Lower bounds from smaller clusters, for t d d̄ μ⁻

Four point charges move in continuous three-dimensional space, with H = Σ pᵢ²/2mᵢ + Σᵢ<ⱼ qᵢqⱼ/rᵢⱼ and ħ = 1. Particles 1 to 4 are t, d, d̄, μ⁻, with charges +1, +1, −1, −1 and masses 26.58, 17.75, 17.75, 1 in muon masses, so that energies are in muonic hartree. Only Coulomb forces act, and nothing decays. E is the bottom of the spectrum, at zero total momentum. Labels such as 13 name groups of particles. Bound E by splitting H.

Bounds are rounded outwards (lower ones down, upper ones up), with the hydrogen molecules' inverse masses and each ν in the sums over pairs rounded down. Gaps, and percentages of them, come from the printed numbers.

If H is split into pieces, E is at least the sum of their ground energies. An attraction −g/r with kinetic energy νk²/2, where the momentum k is conjugate to the separation, has the ground energy −g²/(2ν). An isolated pair has ν = 1/mᵢ + 1/mⱼ:
attracting pairs | g | ν | energy alone
13 | 1 | 1/26.58 + 1/17.75 | −5.321
14 | 1 | 1/26.58 + 1 | −0.4819
23 | 1 | 1/17.75 + 1/17.75 | −4.438
24 | 1 | 1/17.75 + 1 | −0.4733

Drop the repulsions (12, 34) and divide each particle's kinetic energy equally among its attractions. Rounded down, the pairs get ν₁₃ = 0.04698; ν₁₄ = 0.5188; ν₂₃ = 0.05633; ν₂₄ = 0.5281, so E ≥ −½[1/0.04698 + 1/0.5188 + 1/0.05633 + 1/0.5281] ≥ −21.430. Better, particle 1 gives all to 13; 2 gives all to 23; 3 gives 0.67 to 13 and 0.33 to 23; 4 gives 0.5 to 14 and 0.5 to 24. Then ν₁₃ = 0.07536; ν₁₄ = ν₂₄ = 0.5; ν₂₃ = 0.07492, and E ≥ −½[1/0.07536 + 2 × 1/0.5 + 1/0.07492] ≥ −15.309.

At zero total momentum p₁ can be eliminated, and any combination Σcₙpₙ with cⱼ − cᵢ = 1 (and c₁ = 0) is conjugate to the separation of i and j. A semidefinite program picks
k₁₃ = 0.651p₂ + p₃ + 0.449p₄, ν₁₃ = 0.0871
k₁₄ = 0.02p₂ + 0.013p₃ + p₄, ν₁₄ = 0.52
k₂₃ = −0.744p₂ + 0.256p₃ − 0.199p₄, ν₂₃ = 0.1017
k₂₄ = −0.026p₂ − 0.006p₃ + 0.974p₄, ν₂₄ = 0.522
To three decimals, Σνk² is 0.094p₂² + 0.094p₃² + 1.037p₄² + 0.075p₂·p₃ + 0.075p₂·p₄ + 0.075p₃·p₄, and twice the kinetic energy is 0.094p₂² + 0.094p₃² + 1.038p₄² + 0.075p₂·p₃ + 0.075p₂·p₄ + 0.075p₃·p₄. Unrounded, the latter minus the former is positive semidefinite. So E ≥ −½[1/0.0871 + 1/0.52 + 1/0.1017 + 1/0.522] ≥ −12.577.

A triple can also keep part of a repulsion. Each takes a positive part of the kinetic form, which fixes its three ν (rounded here, with their shares of the isolated values; the rest of each is spent in triples that lack that pair). Its energy is at least inf (hφ)/φ for its Hamiltonian h and any φ > 0 (Barta). Here log φ is a polynomial of 255 terms in compactified distances, and Bernstein expansions verify the infimum. With optimized shares:
134: potential −0.21/r₁₃ − 0.89/r₁₄ + 0.75/r₃₄, with ν₁₃ = 0.02062 (22%), ν₁₄ = 0.35697 (34%), ν₃₄ = 0.26628 (25%). Its pair 14 alone would have −1.109, and the triple is above −1.1531.
234: potential −0.08/r₂₃ − 0.67/r₂₄ + 0.25/r₃₄, with ν₂₃ = 0.01289 (11%), ν₂₄ = 0.47969 (45%), ν₃₄ = 0.39524 (37%). Its pair 24 alone would have −0.4679, and the triple is above −0.4839.
123: potential −0.79/r₁₃ − 0.92/r₂₃ + 0.95/r₁₂, with ν₁₃ = 0.07323 (78%), ν₂₃ = 0.09931 (88%), ν₁₂ = 0.05566 (59%). Its pair 13 alone would have −4.261, and the triple is above −4.3140.
124: potential −0.11/r₁₄ − 0.33/r₂₄ + 0.05/r₁₂, with ν₁₄ = 0.2830 (27%), ν₂₄ = 0.3045 (29%), ν₁₂ = 0.0004 (0.43%). Its pair 24 alone would have −0.1788, and the triple is above −0.2229.
So E ≥ −1.1531 − 0.4839 − 4.3140 − 0.2229 ≥ −6.174.

Alternatively, keep all six forces. At each distance R of its nuclei, a hydrogen molecule's electrons lie above the clamped curve W(R), which includes 1/R and is bounded below separately. Let −ε(s) be the resulting lower bound on the nuclear motion sk²/2 + W, so that ε(0) = 1.1746. Let 3 and 4 play the molecule's electrons, with an inverse mass of at least a = 0.05633, and keep only the relative motion of 1 and 2, whose inverse masses, rounded down, add up to ν = 0.09395. Scaling gives s = ν/a ≥ 1.6, and E ≥ −ε/a = −1.0118/0.05633 ≥ −17.963. Better, give a share θ of the whole potential to this molecule, with a = 0.05633, and the rest to a second, of opposite charges, in which 1 and 2 play the electrons, with inverse mass b = 0.03762. What is left lets the nuclei vibrate with s = (0.09395 − 2b)/a ≥ 0.33 and (1.05633 − 2a)/b ≥ 25. So E ≥ −1.0380θ²/a − 1.0118(1 − θ)²/b, whose maximum, near θ = 0.593, is at least −10.936. The value ε = 1.0118 isn't set by the well, but is all that is proved about W beyond R = 170.

From above, 200 correlated Gaussians give E ≤ −5.802, in ball arithmetic. Relative to that energy:
pieces | E ≥ | gap | seconds
pairs, equal shares | −21.430 | 269% | –
pairs, tuned shares | −15.309 | 164% | –
pairs, mixed momenta | −12.577 | 117% | 0.06
triples | −6.174 | 6.4% | 130
one hydrogen molecule | −17.963 | 210% | –
two hydrogen molecules | −10.936 | 88% | –
Thus −6.174 ≤ E ≤ −5.802, from the row for triples. Triples close 95% of the gap that pairs leave.

The rest is uncertified. The triples' own trial energies add up to −6.057, so up to about 31% of their gap comes from bounding them, and the rest from the splitting. With the repulsions dropped, the best triples would give about −12.3. In the Gaussian state the repulsion is 1.51 (12) and 0.690 (34), or 32% of the pairs' gap of 6.775. Each triple's mean in that state exceeds its bound. The last column is the loss, relative to |E|, of the best splitting without that triple and its copies.
triple | mean | excess, over all copies | loss without it
134 | −1.0293 | 0.1238 | 11%
234 | −0.3586 | 0.1253 | 3.0%
123 | −4.2399 | 0.0741 | 81%
124 | −0.1742 | 0.0487 | 0.97%

The relaxations' optimal ⟨1/r⟩, beside the Gaussian state's:
pairs | coupling | pairs' optimum | triples' optimum | Gaussians
12 | +1 | dropped | 1.1 | 1.51
13 | −1 | 11.5 | 8.3 | 10.2
14 | −1 | 1.92 | 0.95 | 0.694
23 | −1 | 9.83 | 3.2 | 1.94
24 | −1 | 1.92 | 1.2 | 0.946
34 | +1 | dropped | 0.46 | 0.690